A sum of squares for the cluster model in a field on an infinite decorated chain of three sites per cell

Each site has a spin ½ with Pauli matrices X, Y, Z, and a string is a product of these. H is the sum of h over all shifts of the site numbers by multiples of 3. Enclose the ground-state energy per cell, e₀, for
  (a) h = −3Z₁Z₃X₄Z₅Z₆Z₇ − 3Z₃Z₄X₅ − 3Z₁X₃Z₄Z₅ − 2X₁ − 2X₂ − 2X₃
  (b) h = −3Z₁Z₃X₄Z₅Z₆Z₇ − 4Z₃Z₄X₅ − 2Z₁X₃Z₄Z₅ − X₁ − X₂ − X₃

Bounds are rounded outwards (lower ones down, upper ones up). Unless stated otherwise, percentages come from the rounded numbers as printed.

(a) Giving each term its own lowest eigenvalue, e₀ ≥ −15. The aim is to write the energy as a constant plus squares A†A, whose means cannot be negative. H is unchanged by shifts. Average the ground state over them, and write ≃ between operators that then have equal means. In A†A, two strings with real coefficients leave a cross term only if they commute, and a relative factor i reverses that. Take
  A₁ = 10 − 6Z₁Z₃X₄Z₅Z₆Z₇ − 2X₁ − 4X₅ − 3Z₁Z₄Z₅ − 2Z₁Y₃Y₅
    A₁² = 169 − 120Z₁Z₃X₄Z₅Z₆Z₇ − 40X₁ − 80X₅ − 60Z₁Z₄Z₅ − 40Z₁Y₃Y₅ − 24X₃X₄X₅Z₆Z₇ + 16X₁X₅ ≃ 169 − 120Z₁Z₃X₄Z₅Z₆Z₇ − 40X₁ − 80X₂ − 60Z₁Z₄Z₅ − 40Z₁Y₃Y₅ − 24X₃X₄X₅Z₆Z₇ + 16X₁X₅
  A₂ = 9 − 5Z₃Z₄X₅ − 3Z₁X₃Z₄Z₅ − 4X₃ − 2X₄ − iY₃Z₄X₅ + 2Z₁Z₄Z₅
    A₂†A₂ = 140 − 98Z₃Z₄X₅ − 70Z₁X₃Z₄Z₅ − 74X₃ − 36X₄ + 60Z₁Z₄Z₅ + 34Z₁Y₃Y₅ + 16X₃X₄ + 4Y₃Y₄X₅ ≃ 140 − 98Z₃Z₄X₅ − 70Z₁X₃Z₄Z₅ − 74X₃ − 36X₁ + 60Z₁Z₄Z₅ + 34Z₁Y₃Y₅ + 16X₃X₄ + 4Y₃Y₄X₅
  A₃ = X₃ − 4X₄ + X₈ − iZ₃Y₄X₅ − 3iZ₁X₃Y₄Z₅
    A₃†A₃ = 28 − 8X₃X₄ + 2X₃X₈ − 2Y₃Y₄X₅ − 8X₄X₈ − 8Z₃Z₄X₅ − 24Z₁X₃Z₄Z₅ + 6Z₁Y₃Y₅ ≃ 28 − 8X₃X₄ + 2X₃X₈ − 2Y₃Y₄X₅ − 8X₁X₅ − 8Z₃Z₄X₅ − 24Z₁X₃Z₄Z₅ + 6Z₁Y₃Y₅
Let W = A₁² + A₂†A₂ + 2A₃†A₃, and compare it with the energy term by term:
operator | coefficient in W | in 40h
Z₁Z₃X₄Z₅Z₆Z₇ | −120 | −120
Z₃Z₄X₅ | −98 + 2·(−8) = −114 | −120
Z₁X₃Z₄Z₅ | −70 + 2·(−24) = −118 | −120
X₁ | −40 − 36 = −76 | −80
X₂ | −80 | −80
X₃ | −74 | −80
Z₁Z₄Z₅ | −60 + 60 = 0 | 0
Z₁Y₃Y₅ | −40 + 34 + 2·6 = 6 | 0
X₃X₄X₅Z₆Z₇ | −24 | 0
X₁X₅ | 16 + 2·(−8) = 0 | 0
X₃X₄ | 16 + 2·(−8) = 0 | 0
Y₃Y₄X₅ | 4 + 2·(−2) = 0 | 0
X₃X₈ | 2·2 = 4 | 0
1 | 169 + 140 + 2·28 = 365 | 0
So 40h ≃ W − 365 − 6Z₃Z₄X₅ − 2Z₁X₃Z₄Z₅ − 4X₁ − 6X₃ − 6Z₁Y₃Y₅ + 24X₃X₄X₅Z₆Z₇ − 4X₃X₈. As ⟨W⟩ ≥ 0 and no string's mean exceeds 1 in size, e₀ ≥ (−365 − 6 − 2 − 4 − 6 − 6 − 24 − 4)/40 = −10.425.

For an upper bound, start from the uniform mixture with Z₃Z₄X₅ = Z₁X₃Z₄Z₅ = Z₁Z₃X₄Z₅Z₆Z₇ = 1, repeated every three sites. With c = cos θ and s = sin θ, U = exp(iθG/2) has U†PU = cP + i·sPG if P anticommutes with G. Apply U, with all its repeats, in turn for
  G = Z₁X₃Z₄Y₅, c₁ = 24/25, s₁ = −7/25
  G = Y₃Z₄X₅, c₂ = 40/41, s₂ = −9/41
Only products of the fixed strings have nonzero means in the starting state, so ⟨Z₁Z₃X₄Z₅Z₆Z₇⟩ = c₁c₂² = 1536/1681, ⟨Z₃Z₄X₅⟩ = c₂ = 40/41, ⟨Z₁X₃Z₄Z₅⟩ = c₁ = 24/25, ⟨X₁⟩ = s₁²s₂ = −441/25625, ⟨X₂⟩ = −s₁ = 7/25, ⟨X₃⟩ = −s₂ = 9/41. This gives ⟨h⟩ = −3·(1536/1681) − 3·(40/41) − 3·(24/25) − 2·(−441/25625) − 2·(7/25) − 2·(9/41) ≤ −9.5126.

Hence −10.425 ≤ e₀ ≤ −9.5126, a gap of 9.6% of the trial energy's depth below the spectrum's mean (at 0). A ring of 12 sites gives −9.651 (uncertified). Of the unrounded lower bound's slack in that ring, in shares rounded to add up, the squares in turn hold 23%, 9%, 24%, and the leftover terms 44%.

(b) Term by term, e₀ ≥ −12. Average as before. Take
  A₁ = 12 − 8Z₁Z₃X₄Z₅Z₆Z₇ − 3X₃ − 2Z₃Z₄ − 4Z₁Y₃Y₅
    A₁² = 237 − 192Z₁Z₃X₄Z₅Z₆Z₇ − 72X₃ − 48Z₃Z₄ − 96Z₁Y₃Y₅ − 64X₃X₄X₅Z₆Z₇
  A₂ = 6 − 4Z₃Z₄X₅ − 2Z₁X₃Z₄Z₅ − X₄ − X₅
    A₂² = 58 − 48Z₃Z₄X₅ − 24Z₁X₃Z₄Z₅ − 12X₄ − 12X₅ + 16Z₁Y₃Y₅ + 8Z₃Z₄ + 2X₄X₅ ≃ 58 − 48Z₃Z₄X₅ − 24Z₁X₃Z₄Z₅ − 12X₁ − 12X₂ + 16Z₁Y₃Y₅ + 8Z₃Z₄ + 2X₁X₂
  A₃ = 2X₄ + iZ₁Z₃X₄Y₅Z₆Z₇ − 2Z₁Z₃Z₅Z₆Z₇
    A₃†A₃ = 9 − 8Z₁Z₃X₄Z₅Z₆Z₇ − 4X₄X₅ ≃ 9 − 8Z₁Z₃X₄Z₅Z₆Z₇ − 4X₁X₂
Let W = A₁² + 6A₂² + 3A₃†A₃:
operator | in W | in 72h
Z₁Z₃X₄Z₅Z₆Z₇ | −192 + 3·(−8) = −216 | −216
Z₃Z₄X₅ | 6·(−48) = −288 | −288
Z₁X₃Z₄Z₅ | 6·(−24) = −144 | −144
X₁ | 6·(−12) = −72 | −72
X₂ | 6·(−12) = −72 | −72
X₃ | −72 | −72
Z₃Z₄ | −48 + 6·8 = 0 | 0
Z₁Y₃Y₅ | −96 + 6·16 = 0 | 0
X₃X₄X₅Z₆Z₇ | −64 | 0
X₁X₂ | 6·2 + 3·(−4) = 0 | 0
1 | 237 + 6·58 + 3·9 = 612 | 0
So 72h ≃ W − 612 + 64X₃X₄X₅Z₆Z₇. Thus e₀ ≥ (−612 − 64)/72 = −169/18 ≥ −9.3889.

For an upper bound, start from the uniform mixture with Z₃Z₄X₅ = Z₁X₃Z₄Z₅ = Z₁Z₃X₄Z₅Z₆Z₇ = 1, repeated every three sites. Apply U, with all its repeats, for
  G = Z₁X₃Z₄Y₅, c₁ = 40/41, s₁ = −9/41
Then ⟨Z₁Z₃X₄Z₅Z₆Z₇⟩ = ⟨Z₁X₃Z₄Z₅⟩ = c₁ = 40/41, ⟨Z₃Z₄X₅⟩ = 1, ⟨X₁⟩ = ⟨X₃⟩ = 0, ⟨X₂⟩ = −s₁ = 9/41. This gives ⟨h⟩ = −3·(40/41) − 4 − 2·(40/41) − 9/41 = −373/41 ≤ −9.0975.

Hence −9.3889 ≤ e₀ ≤ −9.0975, a gap of 3.2% of the trial energy's depth below the spectrum's mean (at 0). A ring of 12 sites gives −9.182. The squares hold 34%, 37%, 26%, and the leftover terms 3%.